Lower bounds from smaller clusters, for a biexciton with hole masses 5 and 1 and electron masses 5 and 1 in a plane

Four point charges move in a continuous plane, with H = Σ pᵢ²/2mᵢ + Σᵢ<ⱼ qᵢqⱼ/rᵢⱼ and ħ = 1. Particles 1 to 4 have charges +1, −1, +1, −1 and masses 5, 5, 1, 1. E is the bottom of the spectrum, at zero total momentum. Labels such as 12 name groups of particles. Bound E by splitting H.

Bounds are rounded outwards (lower ones down, upper ones up). Gaps, and percentages of them, come from the printed numbers.

If H is split into pieces, E is at least the sum of their ground energies. An attraction −g/r with kinetic energy νk²/2, where the momentum k is conjugate to the separation, has the ground energy −2g²/ν. An isolated pair has ν = 1/mᵢ + 1/mⱼ:
attracting pairs | g | ν | energy alone
12 | 1 | 0.4 | −5
14, 23 | 1 | 1.2 | −5/3
34 | 1 | 2 | −1

Drop the repulsions (13, 24) and divide each particle's kinetic energy equally among its attractions. Rounded down, the pairs get ν₁₂ = 0.2; ν₁₄ = ν₂₃ = 0.6; ν₃₄ = 1, so E ≥ −2[1/0.2 + 2 × 1/0.6 + 1/1] ≥ −18.667. Better, particle 1 gives all to 12; 2 gives all to 12; 3 gives 0.67 to 23 and 0.33 to 34; 4 gives 0.67 to 14 and 0.33 to 34. Then ν₁₂ = 0.4; ν₁₄ = ν₂₃ = 0.67; ν₃₄ = 0.66, and E ≥ −2[1/0.4 + 2 × 1/0.67 + 1/0.66] ≥ −14.001.

At zero total momentum p₁ can be eliminated, and any combination Σcₙpₙ with cⱼ − cᵢ = 1 (and c₁ = 0) is conjugate to the separation of i and j. A semidefinite program picks
k₁₂ = p₂ + 0.598p₃ + 0.402p₄, ν₁₂ = 0.387
k₁₄ = 0.082p₂ + 0.264p₃ + p₄, ν₁₄ = 0.858
k₂₃ = −0.082p₂ + 0.918p₃ + 0.182p₄, ν₂₃ = 0.858
k₃₄ = −0.026p₂ − 0.513p₃ + 0.487p₄, ν₃₄ = 1.055
To three decimals, Σνk² is 0.399p₂² + 1.199p₃² + 1.199p₄² + 0.399p₂·p₃ + 0.4p₂·p₄ + 0.399p₃·p₄, and twice the kinetic energy is 0.4p₂² + 1.2p₃² + 1.2p₄² + 0.4p₂·p₃ + 0.4p₂·p₄ + 0.4p₃·p₄. Unrounded, the latter minus the former is positive semidefinite. So E ≥ −2[1/0.387 + 2 × 1/0.858 + 1/1.055] ≥ −11.726.

A triple can also keep part of a repulsion. Each takes a positive part of the kinetic form, which fixes its three ν (rounded here, with their shares of the isolated values; the rest of each is spent in triples that lack that pair). Its energy is at least inf (hφ)/φ for its Hamiltonian h and any φ > 0 (Barta). Here log φ is a polynomial of 255 terms in compactified distances, and Bernstein expansions verify the infimum. With optimized shares:
124 (and likewise 123): potential −0.5/r₁₂ − 0.9/r₁₄ + 0.89/r₂₄, with ν₁₂ = 0.1998 (50%), ν₁₄ = 0.6421 (54%), ν₂₄ = 0.3809 (32%). Its pair 14 alone would have −2.523, and the triple is above −2.5926.
234 (and likewise 134): potential −0.1/r₂₃ − 0.5/r₃₄ + 0.11/r₂₄, with ν₂₃ = 0.3021 (25%), ν₃₄ = 0.9045 (45%), ν₂₄ = 0.1732 (14%). Its pair 34 alone would have −0.5528, and the triple is above −0.5651.
So E ≥ −2 × 2.5926 − 2 × 0.5651 ≥ −6.316.

From above, 200 correlated Gaussians give E ≤ −6.004, in ball arithmetic. Relative to that energy:
pieces | E ≥ | gap | seconds
pairs, equal shares | −18.667 | 211% | –
pairs, tuned shares | −14.001 | 133% | –
pairs, mixed momenta | −11.726 | 95% | 0.03
triples | −6.316 | 5.2% | 150
Thus −6.316 ≤ E ≤ −6.004, from the row for triples. Triples close 95% of the gap that pairs leave.

The rest is uncertified. The triples' own trial energies add up to −6.218, so up to about 31% of their gap comes from bounding them, and the rest from the splitting. With the repulsions dropped, the best triples would give about −11.4. In the Gaussian state the repulsion is 0.906 (13, 24), or 16% of the pairs' gap of 5.722. Each triple's mean in that state exceeds its bound. The last column is the loss, relative to |E|, of the best splitting without that triple and its copies.
triple | mean | excess, over all copies | loss without it
124 (×2) | −2.4640 | 0.2572 | 39%
234 (×2) | −0.5381 | 0.0540 | 1.9%

The relaxations' optimal ⟨1/r⟩, beside the Gaussian state's:
pairs | coupling | pairs' optimum | triples' optimum | Gaussians
12 | −1 | 10.3 | 9.3 | 9.96
13, 24 | +1 | dropped | 1.2 | 0.453
14, 23 | −1 | 4.66 | 1.7 | 0.481
34 | −1 | 3.79 | 2.1 | 2.00